Torsional levels of (fluoromethyl)arsine

Let φ be the F–C–As–(lone pair) dihedral angle of (fluoromethyl)arsine (SMILES FC[AsH2]). In cm⁻¹, on 2π-periodic functions,

H = −F d²/dφ² + V, F = 4.77, V = 584 − 26 cos φ − 265 cos 2φ + 326 cos 3φ − 19 cos 4φ.

V was fitted to MP2/def2-TZVPP energies along a relaxed scan (rms error 4 cm⁻¹), and F to the inverse reduced moment of inertia; the rounded numbers define H. Let E₀ < E₁ < … be the levels whose states are even in φ. Bound the ground level E₀ and the spacings above it, and find what they prove about the shape of (fluoromethyl)arsine. All claims are about this model, not about experiment.

Bounds, including derived ones, the tabulated min U and any figure marked "at least", are rounded outwards (lower ones down, upper ones up). Percentages come from the printed numbers.

Between 0° and 180°, V peaks at 0° (600.0) and 114° (1083.9). The well at 49° has V = 348.66 and V″ = 2051.3, so its harmonic quantum is √(2·4.77·2051.3) = 139.89 and its harmonic ground level 418.61. The well at 180° has V = 0.00 and V″ = 4272.0, so its harmonic quantum is √(2·4.77·4272.0) = 201.88 and its harmonic ground level 100.94.

For any S(φ), Barta's inequality with exp S gives E₀ ≥ min U, where U = V − 4.77(S″ + S′²). A cosine series S makes U a polynomial in cos φ, whose minimum is checked by Sturm's theorem.

S = −9.4 cos φ gives U ≈ 373.3 − 70.8 cos φ − 54.3 cos 2φ + 326.0 cos 3φ − 19.0 cos 4φ, with the minima 47.0 at 58° and 44.8 at 180°.

S = −11.934 cos φ + 2.172 cos 2φ gives a U with the minima 98.3929 at 77° and 98.3204 at 171°.

S = −11.817631 cos φ + 2.3401256 cos 2φ + 0.0608268 cos 3φ gives a U with the minima 98.408536 at 92°, 98.408402 at 165° and 98.408402 at 180°.

cosines in S | best min U found | distance to the upper bound 98.408912, relative to the zero-point energy 98.4 | time
1 | 44.8 | 54% | 80 ms
2 | 98.320 | 0.090% | 100 ms
3 | 98.40840 | 0.00052% | 200 ms

Excited levels need another argument. Keep cos mφ for m ≤ M. Within the omitted waves H ≥ 4.77m², and only the first 4 of them couple back, so a finite matrix bounds every level from below. That floor passes E₁ only from m ≈ √(415.0/4.77) = 9.3. The upper ends are Ritz values, and the results after this table use M = 28. Rows that would repeat the one above are left out.

M | E₀ | E₁ | time
4 | [−45, 170] | [102, 432] | 6 ms
8 | [87, 104] | [282, 416] | 7 ms
12 | [98.30, 98.55] | [415.0038, 415.0114] | 10 ms
16 | [98.4084, 98.4100] | [415.007958, 415.007985] | 10 ms
20 | [98.408910, 98.408915] | [415.007968, 415.007969] | 10 ms
24 | [98.408911, 98.408912] | [415.007968, 415.007969] | 20 ms

In this table Barta's bound with 3 cosines is passed at M = 20. The lowest harmonic level, 100.94, is too high by at least 2.5.

With E₁ in [415.007968, 415.007969], the spacing E₁ − E₀ is 316.59 to 316.60. The same truncation works in the other sector, where the bounds are subtracted before rounding. Among sin mφ, the lowest level is 191.48 to 191.49 above E₀. E₀ is about 501.6 below the lowest peak, at 0°.

Which levels belong to the well at 49°? A Ritz vector's residual, over the certified distance to the neighbouring levels, bounds the error in any probability (Davis–Kahan), here by 3×10⁻⁷. The weights from 0° to 114°, with its symmetric images, are:

level | energy | weight
E₀ | [98.408911, 98.408912] | ≤ 0.001
E₁ | [415.007968, 415.007969] | ≥ 0.999

So E₁ is the first of these levels to lie mostly in that range, and it is below the well's rim, 1083.9. That conformer of (fluoromethyl)arsine is 316.59 to 316.60 cm⁻¹ above the ground level. Against the well at 180°, the minima alone would say 348.66, and the harmonic levels 317.67.

Gaps and ratios use the printed bounds unless stated. Intermediate decimals and uncertified values are each rounded from full precision, but the harmonic levels and the differences between wells use the printed ones.